Is there a bond in the 9kσu state of He₂³⁺?

An electron in ℝ³ has H = −½Δ − 2/r_A − 2/r_B in atomic units, with A and B fixed R apart. In ξ = (r_A+r_B)/R and η = (r_B−r_A)/R, the level that becomes 9k in the united atom, 9kσu, has axial angular momentum m = 0, one node in ξ and 7 nodes in η. With its energy E(R), does W = E + 4/R have a well, or dip under its limit at infinite R?

Bounds are rounded outwards (lower ones down, upper ones up), with distances after "good to" rounded up. The percentage and the limit on t come from the printed numbers, and are rounded down.

At large R, 9kσu becomes the antisymmetric pair of n = 5 parabolic states with n₁ = 1, n₂ = 3, at −2/25. There W ≈ −2/25 + 2/R − 15/R² (uncertified), which repels at long range through the charges 2 and 1 of the fragments.

With E = −2p²/R², 2r_Ar_B(H−E) is the sum of X = −∂(ξ²−1)∂ + p²(ξ²−1) − 4Rξ on ξ > 1 and Y = −∂(1−η²)∂ + p²(1−η²) on |η| < 1. X's second eigenvalue α and Y's eighth β grow with p and cancel at the level, so 9kσu lies above a trial energy exactly when α + β > 0 there. On Laguerre and Legendre series, X and Y are diagonal plus a sum of squares. Dropping the squares beyond a cut gives exact floors under α and β, and zeroing the coefficients beyond it gives ceilings. At R = 43, cuts at N Laguerre and L Legendre terms of the right parity give:
N | L | W ≥ | W ≤ | above −2/25?
3 | 5 | −0.0492 | −0.0360 | yes
4 | 6 | −0.0445 | −0.0400 | yes
4 | 7 | −0.0411 | −0.0406 | yes

By the virial theorem the product RE falls as R grows, with slope −⟨−½Δ⟩. So a floor under E at R keeps W ≥ −2/25 inwards as far as (RE + 4)/(−2/25). From R = 200:
E(200) ≥ −0.0904, so RW ≥ 200×(−0.0904) + 4 = −14.08, good to 176.
E(176) ≥ −0.0919, so RW ≥ 176×(−0.0919) + 4 = −12.1744, good to 153.
E(153) ≥ −0.0938, so RW ≥ 153×(−0.0938) + 4 = −10.3514, good to 130.
E(130) ≥ −0.0963, so RW ≥ 130×(−0.0963) + 4 = −8.519, good to 107.
E(107) ≥ −0.101, so RW ≥ 107×(−0.101) + 4 = −6.807, good to 86.
E(86) ≥ −0.106, so RW ≥ 86×(−0.106) + 4 = −5.116, good to 64.
E(64) ≥ −0.116, so RW ≥ 64×(−0.116) + 4 = −3.424, good to 43.
E(43) ≥ −0.134, so RW ≥ 43×(−0.134) + 4 = −1.762, good to 23.
E(23) ≥ −0.144, so RW ≥ 23×(−0.144) + 4 = 0.688, which isn't negative.
These 9 steps (30 ms) prove W ≥ −2/25 for all R ≤ 200. They exclude neither a well above −2/25 nor one beyond 200. The 2/R alone would allow steps of 2/(2/25) ≈ 25; the first is 24, and the shortest but the last 20.

At R = 43, E ≤ −0.13373 lies at least 0.0537 under −2/25, which is at least 57.7% of the repulsion 4/43. Multiplying both charges by t and dividing R by t multiplies E by t² and the repulsion by t³, so 9kσu would dip under its limit for t < 0.577.